A dodecomino in the magnetic field B = 1.5

· · · · ■ ·
■ ■ ■ ■ ■ ·
■ ■ ■ ■ ■ ■

These unit squares have the origin at the picture's lower left corner. Bound the lowest eigenvalue λ₁ of the continuum (−i∇ − A)², with curl A = B and hard walls.

Bounds, including that on |A|, are rounded outwards (lower ones down, upper ones up). Percentages come from the printed bounds.

The flux is 1.5×12/2π = 2.86 quanta. Take A = B(−0.8y + 1.1, 0.2x − 0.7).

hull corner | A/B | squared
(0, 0) | (1.1, −0.7) | 1.7
(6, 0) | (1.1, 0.5) | 1.46
(6, 1) | (0.3, 0.5) | 0.34
(5, 3) | (−1.3, 0.3) | 1.78
(4, 3) | (−1.3, 0.1) | 1.7
(0, 2) | (−0.5, −0.7) | 0.74

So |A| ≤ 1.34B, and by the triangle inequality no √λₙ moves faster than 1.34 per unit of B. If the bound so carried for level n exceeds Ritz value n − 1, Lehmann–Goerisch restores tight lower bounds below n. Each step thus spends at least one level. At B = 0, where Lehmann–Goerisch starts the chain from Liu's bound on a higher level, 2.8263 ≤ λ₁ ≤ 2.8264. Each row carries one bound to the next field, checks it against the Ritz value below it, and encloses λ₁ there.

at the old B | new B | carried bound | Ritz | λ₁
λ₂₂ ≥ 30.56 | 0.14 | (√30.56 − 0.1876)² ≥ 28.52 | λ₂₁ ≤ 28.30 | 2.828 to 2.829
λ₂₁ ≥ 28.05 | 0.16 | (√28.05 − 0.0268)² ≥ 27.76 | λ₂₀ ≤ 27.51 | 2.829 to 2.830
λ₂₀ ≥ 27.28 | 0.19 | (√27.28 − 0.0402)² ≥ 26.86 | λ₁₉ ≤ 26.52 | 2.830 to 2.831
λ₁₉ ≥ 26.31 | 0.27 | (√26.31 − 0.1072)² ≥ 25.22 | λ₁₈ ≤ 24.99 | 2.834 to 2.835
λ₁₈ ≥ 24.79 | 0.35 | (√24.79 − 0.1072)² ≥ 23.73 | λ₁₇ ≤ 23.65 | 2.840 to 2.841
λ₁₆ ≥ 23.17 | 0.39 | (√23.17 − 0.0536)² ≥ 22.65 | λ₁₅ ≤ 22.44 | 2.843 to 2.844
λ₁₅ ≥ 22.26 | 0.46 | (√22.26 − 0.0938)² ≥ 21.38 | λ₁₄ ≤ 21.21 | 2.850 to 2.851
λ₁₄ ≥ 21.08 | 0.55 | (√21.08 − 0.1206)² ≥ 19.98 | λ₁₃ ≤ 19.91 | 2.860 to 2.861
λ₁₃ ≥ 19.88 | 0.78 | (√19.88 − 0.3082)² ≥ 17.22 | λ₁₂ ≤ 17.12 | 2.894 to 2.895
λ₁₂ ≥ 17.09 | 0.81 | (√17.09 − 0.0402)² ≥ 16.75 | λ₁₁ ≤ 16.67 | 2.899 to 2.900
λ₁₁ ≥ 16.61 | 0.97 | (√16.61 − 0.2144)² ≥ 14.90 | λ₁₀ ≤ 14.78 | 2.931 to 2.932
λ₁₀ ≥ 14.75 | 1.03 | (√14.75 − 0.0804)² ≥ 14.13 | λ₉ ≤ 14.01 | 2.944 to 2.945
λ₉ ≥ 13.95 | 1.16 | (√13.95 − 0.1742)² ≥ 12.67 | λ₈ ≤ 12.58 | 2.976 to 2.977
λ₈ ≥ 12.54 | 1.28 | (√12.54 − 0.1608)² ≥ 11.42 | λ₇ ≤ 11.37 | 3.008 to 3.009
λ₇ ≥ 11.27 | 1.33 | (√11.27 − 0.067)² ≥ 10.82 | λ₆ ≤ 10.77 | 3.022 to 3.023
λ₆ ≥ 10.71 | 1.39 | (√10.71 − 0.0804)² ≥ 10.19 | λ₅ ≤ 10.02 | 3.040 to 3.041
λ₅ ≥ 9.962 | 1.5 | (√9.962 − 0.1474)² ≥ 9.053 | λ₄ ≤ 7.896 | 3.07546 to 3.07554

After 17 steps with 1136 quintic functions (5.8 s), 3.07546 ≤ λ₁ ≤ 3.07554, a width of 0.032% of the magnetic shift, which is about 3.07554 − 2.8263 = 0.24924. Also 4.045 ≤ λ₂ ≤ 4.046 and 5.670 ≤ λ₃ ≤ 5.672. The Landau bound λ₁ ≥ B reaches 49% of λ₁, and the diamagnetic bound, which is the field-free 2.8263, reaches 92%. Uncertified, the field-free state has the position covariance C ≈ [0.884, 0.005; 0.005, 0.134], so its shift B² det C/tr C ≈ 0.262 in the best linear gauge is 1.05 times the true one.